Weighted clusters for the spin-1/2 Heisenberg model on a four-coordinated tetragonal net, J = (1, 1)

Spins 1/2 sit on an infinite four-coordinated tetragonal net. Its 3D cell has four sites (A1 to A4), and A2(0,1,0) is A2 shifted by (0,1,0) cells. Each cell's eight bonds form two symmetry classes:
class 1, J₁ = 1: A1–A2(0,1,0), A1–A3(0,0,1), A2–A4(−1,0,1), A3–A4(1,1,0) (making chains)
class 2, J₂ = 1: A1–A2, A1–A3, A2–A4, A3–A4 (making squares)
H = Σ J Sᵢ·Sⱼ counts each bond once, with ħ = 1. Bound the ground-state energy per site, e.

Bounds are rounded outwards (lower ones down, upper ones up), and a tiny safety margin can shift even round values. Unless stated otherwise, gaps and percentages come from the printed numbers.

Let c₁, c₂ be the means of ⟨S·S⟩ over each class. Then e = c₁ + c₂. Adding angular momenta shows 2c₁ + 2c₂ ≥ −3/2 on a four-arm star (A1, A2, A3, A2(0,1,0), A3(0,0,1)). Multiplying by 0.5 gives e ≥ −0.7500.

Any state bounds e from above. These repeat a unit along the given cell vectors, perhaps with commuting or disjoint gates on top, so that interval arithmetic can evaluate them on the infinite lattice.
optimized unit | repeated by | e ≤
four unentangled spins | (1,0,0) (0,1,0) (0,0,1) | −0.5 + 10⁻⁶
four spins with 8 commuting gates exp(−iθSᶻSᶻ), one a bond, in local axes | (1,0,0) (0,1,0) (0,0,1) | −0.6394
one 16-site cluster | (1,0,1) (1,0,−1) (0,2,0) | −0.6011
one 16-site cluster joined by four 4-site gates | (1,1,1) (1,−1,−1) (0,1,−1) | −0.6526

For Anderson's cluster bound, spread one cell's total couplings, 4 for c₁ and 4 for c₂, over the matching terms in a cluster, to make an operator W. Averaged over its symmetry copies, ⟨W⟩ = 4e in the ground state, so e ≥ λ/4 for its lowest eigenvalue λ. The weights can be tuned, and other terms added with weights that cancel over equivalent places, since neither changes that average. These are six of 50 clusters tried with tuned weights, each the best trade-off of bound and simplicity in its size range, except III, picked as a weaker contrast:
I, A1 with its four neighbours and one further site: A1, A2, A3, A4, A2(0,1,0), A3(0,0,1)
II, A1 with its four neighbours and three further sites: A1, A2, A3, A4, A2(0,1,0), A3(0,0,1), A2(1,0,−1), A3(−1,−1,0)
III, an octagon: A1, A2, A1(0,−1,0), A2(0,−1,0), A4(−1,−1,1), A3(−1,−1,1), A4(0,0,1), A3(0,0,1)
IV, a class-2 square with seven of its eight neighbours: A1, A2, A4, A3, A1(0,−1,0), A1(0,0,−1), A2(0,1,0), A2(1,0,−1), A3(−1,−1,0), A3(0,0,1), A4(−1,0,1)
V, a class-2 square with its eight neighbours and one further site: A1, A2, A4, A3, A1(0,−1,0), A1(0,0,−1), A2(0,1,0), A2(1,0,−1), A3(−1,−1,0), A3(0,0,1), A4(−1,0,1), A4(1,1,0), A1(−1,−1,0)
VI, a class-2 square with its eight neighbours and two further sites: A1, A2, A4, A3, A1(0,−1,0), A1(0,0,−1), A2(0,1,0), A2(1,0,−1), A3(−1,−1,0), A3(0,0,1), A4(−1,0,1), A4(1,1,0), A1(−1,−1,0), A1(1,0,−1)

The table has certified lower bounds on e, with the number of free weights in brackets. The gap is from a row's best bound to the best trial state's energy, relative to that energy's magnitude, 0.6526.
cluster | sites | bonds by class | equal weights | tuned weights | added pair terms | added four-site terms | gap | seconds
I | 6 | 2+4 | −0.8227 | −0.7501 (1) | −0.7501 (2) | none free | 15% | <0.1
II | 8 | 4+4 | −0.7392 | none free | −0.7246 (1) | none free | 11% | 0.2
III | 8 | 4+4 | −0.9128 | −0.9128 (1) | none free | none free | 40% | 0.2
IV | 11 | 7+4 | −0.7359 | −0.7288 (9) | −0.7239 (43) | not run | 11% | 4
V | 13 | 8+5 | −0.7773 | −0.7204 (11) | −0.7161 (56) | not run | 9.7% | 13
VI | 14 | 8+6 | −0.7987 | −0.7175 (5) | −0.7118 (26) | not run | 9.1% | 4
On VI, tuned weights close 56% of the gap from −0.7987 and added pair terms 3.9%. The 6 sites of I beat the 8 of III by 0.1627.

Number the sites of VI from 1 to 14. Each row's terms share its weight evenly.
for | terms | equal weight | mean in a ground state of that W | tuned weight
c₁ | 1–7, 1–10 | 1 | −0.427 | 0.7
c₁ | 2–5, 4–6 | 1 | −0.394 | 0.9
c₁ | 2–11, 4–12 | 1 | −0.394 | 1
c₁ | 3–8, 3–9 | 1 | −0.203 | 1.4
c₂ | 1–2, 1–4 | 4/3 | −0.288 | 1.6
c₂ | 2–3, 3–4 | 4/3 | −0.349 | 2.2
c₂ | 8–14, 9–13 | 4/3 | −0.695 | 0.2
Equal weights let c₂ be −0.695 on 8–14 but −0.288 on the equivalent 1–2. Tuning gives these two terms the weights 0.10 and 0.80, and both means become −0.350 in a mixture of the tuned W's lowest states. For total Sᶻ = 0, 1, 2, 3, 4, W's lowest levels are −2.8704, −2.8704, −2.8039, −2.6681, −2.4439, and no other sector goes below the least of them. With these rounded weights, interval Cholesky factorization proves W ≥ −2.8704, so e ≥ −0.7176. The table's −0.7175 comes from a separate certificate, with the weights tuned to seven decimals.

That optimum still tells apart operators that the lattice makes equivalent. Added terms equalize the sets (a) and (b) in turn, each the best of up to four tried, using seven of the 21 further free weights.
set | added terms | mean just before its turn | weight
(a) | S·S on 1–11, 1–12 | 0.226 | 0.3
(a) | S·S on 2–9, 4–8 | 0.214 | 0.7
(a) | S·S on 2–10, 4–7 | 0.223 | 0.1
(a) | S·S on 3–5, 3–6 | 0.212 | −0.1
(a) | S·S on 3–13, 3–14 | 0.172 | −1
(b) | S·S on 1–5, 1–6 | 0.221 | 0.2
(b) | S·S on 2–7, 4–10 | 0.225 | 0
(b) | S·S on 2–8, 4–9 | 0.217 | 0.2
(b) | S·S on 3–11, 3–12 | 0.210 | −0.4
The seven earlier weights are now 0.2, 0.9, 0.8, 2.1, 1, 3, 0. With this rounding, W ≥ −2.8500, so e ≥ −0.7125, a gain of 0.0051. With unrounded weights, the two steps bring 88% and 12% of the gain. The table's −0.7118 comes from a separate certificate, with all 26 free weights tuned to seven decimals.

The best lower bound is the table's entry for VI with added pair terms, whose certificate isn't printed. So −0.7118 ≤ e ≤ −0.6526, which is 0.1526 to 0.2118 below the unentangled state's −0.5. Quantum Monte Carlo on 1152 sites at temperature 1/40 gives an uncertified −0.6568 ± 0.0001, 93% of the way from the lower bound to the upper.
uncertified mean | optimum of cluster VI | best trial state | difference × coefficient in e
c₁ | −0.3675 | −0.3185 | 0.0490
c₂ | −0.3443 | −0.3341 | 0.0102
The last column adds up to 0.0592, which is cluster VI's gap.

Retuning cluster V, without added terms, at other values of J₂ gives these bounds, beside its uncertified means:
J₂ | e ≥ | c₁ | c₂
0.25 | −0.5245 | −0.49 | −0.14
0.5 | −0.5712 | −0.46 | −0.23
0.75 | −0.6382 | −0.41 | −0.30
1.25 | −0.8131 | −0.33 | −0.39
1.5 | −0.9132 | −0.30 | −0.41
2 | −1.1277 | −0.24 | −0.44
Used as a trial state at another J₂, the original ground state has energy e + (c₂)(J₂ − 1), which can't be below that row's bound. Since e ≤ −0.6526, J₂ = 2 gives c₂ ≥ (−1.1277 + 0.6526)/1 ≥ −0.476 and J₂ = 0.25 gives c₂ ≤ (−0.5245 + 0.6526)/(−0.75) ≤ −0.170.